Seven quantum particles joined as a network of 13 bonds: bounds from springs

Seven distinguishable particles of mass 1, except that number 2 has mass 10, move in the three-dimensional continuum at zero total momentum. They are bonded along 16, 17, 25, 26, 27, 34, 35, 36, 37, 45, 46, 47, 57, and H = Σpᵢ²/2mᵢ + Σ_bonds v(r), with ħ = 1. Bound the ground-state energy E for v = −1/r and v = r³.

Bounds are rounded outwards (lower ones down, upper ones up), and the constants in their formulas in the safe direction. Percentages come from the printed numbers.

If the kinetic energy is at least Σap², with each p conjugate to its bond, then E is at least the sum of the lowest levels e(a) of ap² + v. The naive split divides each particle's 1/2m equally among its bonds. Any springs kr²/2 on the bonds give a split that wastes nothing: if their ground state has ⟨r²⟩ = (3/2)D on a bond, then a = kD²/2 and p = Σₗ⟨rₗ·r⟩pₗ/⟨r²⟩ (optimized Hall–Post). In the tables D, a and e are rounded down in turn, and sums count each bond of a row. For k = 1 the normal modes' z = ω² solve (z − 5)(10z⁵ − 183z⁴ + 1231z³ − 3691z² + 4695z − 1872) = 0, and are 0.713, 1.98, 3.87, 5, 5.40, 6.33, so Σω = ΣD ≈ 11.3.
bonds | naive a | D | a
16 | 1/4 + 1/8 = 3/8 | 1.07654 | 0.57946
17 | 1/4 + 1/10 = 7/20 | 1.05898 | 0.56071
25 | 1/60 + 1/8 = 17/120 | 0.66855 | 0.22347
26 | 1/60 + 1/8 = 17/120 | 0.67952 | 0.23087
27 | 1/60 + 1/10 = 7/60 | 0.62896 | 0.19779
34 | 1/8 + 1/8 = 1/4 | 0.89442 | 0.39999
35, 45 | 1/8 + 1/8 = 1/4 | 0.90755 | 0.41182
36, 46 | 1/8 + 1/8 = 1/4 | 0.92756 | 0.43018
37, 47 | 1/8 + 1/10 = 9/40 | 0.87564 | 0.38337
57 | 1/8 + 1/10 = 9/40 | 0.86797 | 0.37668

For v = −1/r, scaling gives e(a) = −0.25/a. The best springs obey k ∝ 1/D^(3/2), solved by iteration (0.06 s) and rounded.
bond | naive e | e at k = 1 | tuned k | D | a | e
16 | −0.6667 | −0.4315 | 0.21 | 2.1105 | 0.4676 | −0.5347
17 | −0.7143 | −0.4459 | 0.23 | 2.0301 | 0.4739 | −0.5276
25 | −1.7648 | −1.1188 | 0.93 | 0.7936 | 0.2928 | −0.8539
26 | −1.7648 | −1.0829 | 0.77 | 0.8972 | 0.3099 | −0.8068
27 | −2.1429 | −1.2640 | 1 | 0.7546 | 0.2847 | −0.8782
34 | −1.0000 | −0.6251 | 0.4 | 1.3900 | 0.3864 | −0.6470
35 (×2) | −1.0000 | −0.6071 | 0.43 | 1.3211 | 0.3752 | −0.6664
36 (×2) | −1.0000 | −0.5812 | 0.39 | 1.4192 | 0.3927 | −0.6367
37 (×2) | −1.1112 | −0.6522 | 0.45 | 1.2877 | 0.3730 | −0.6703
57 | −1.1112 | −0.6637 | 0.52 | 1.1618 | 0.3509 | −0.7125
Summing over bonds gives E ≥ −15.3871 (naive), −9.3129 (k = 1) and −8.9075 (tuned k). Parabolas α + 0.475 kr²/2 that touch v lie above it, so envelope theory gives Σα + (3/2)Σω ≤ −11.8723 + 11.4842 × √0.475, and E ≤ −3.9573. A Gaussian with variances sD has ⟨H⟩ ≤ 2.8711/s − 9.3166/√s, so E ≤ −7.5579 at s = 0.38. Write it as exp(−ρ²/4s). Any function of this hyperradius ρ sees at most −0.63803∇² − 37.852/ρ in 18 dimensions, the operator that reproduces those terms, so E ≤ −7.7703.
Thus −8.9075 ≤ E ≤ −7.7703. Relative to the best upper bound, the three splits fall short by 98%, 20% and 15%, and the envelope misses by 49%. Tuning the springs closes 26% of the gap left at k = 1.

For v = r³, scaling gives e(a) ≥ 3.45056 a^(3/5). The best springs obey k ∝ √D, solved by iteration (0.06 s) and rounded.
bond | naive e | e at k = 1 | tuned k | D | a | e
16 | 1.915 | 2.48715 | 1 | 1.08982 | 0.59385 | 2.52403
17 | 1.837 | 2.43855 | 0.99 | 1.07557 | 0.57264 | 2.46955
25 | 1.068 | 1.40417 | 0.81 | 0.72350 | 0.21199 | 1.36043
26 | 1.068 | 1.43189 | 0.82 | 0.72868 | 0.21769 | 1.38226
27 | 0.950 | 1.30500 | 0.79 | 0.68105 | 0.18321 | 1.24640
34 | 1.501 | 1.99121 | 0.92 | 0.92947 | 0.39740 | 1.98347
35 (×2) | 1.501 | 2.02634 | 0.93 | 0.94797 | 0.41787 | 2.04415
36 (×2) | 1.501 | 2.08007 | 0.94 | 0.96345 | 0.43627 | 2.09769
37 (×2) | 1.409 | 1.94115 | 0.92 | 0.91395 | 0.38424 | 1.94379
57 | 1.409 | 1.92076 | 0.92 | 0.91355 | 0.38390 | 1.94276
Summing over bonds gives E ≥ 18.570 (naive), 25.07385 (k = 1) and 25.08016 (tuned k). Parabolas α + 2.93 kr²/2 that touch v lie below it, so envelope theory gives Σα + (3/2)Σω ≥ −4.626 + 16.242 × √2.93, and E ≥ 23.175. A Gaussian with variances sD has ⟨H⟩ ≤ 4.0606/s + 72.172 s^(3/2), so E ≤ 25.165 at s = 0.269. Functions of its hyperradius see at most −0.90236∇² + 0.90784 ρ³ in 18 dimensions, so E ≤ 25.144.
Thus 25.08016 ≤ E ≤ 25.144. Relative to the best upper bound, the three splits fall short by 26%, 0.28% and 0.25%, and the envelope misses by 7.8%. Tuning the springs closes 9% of the gap left at k = 1.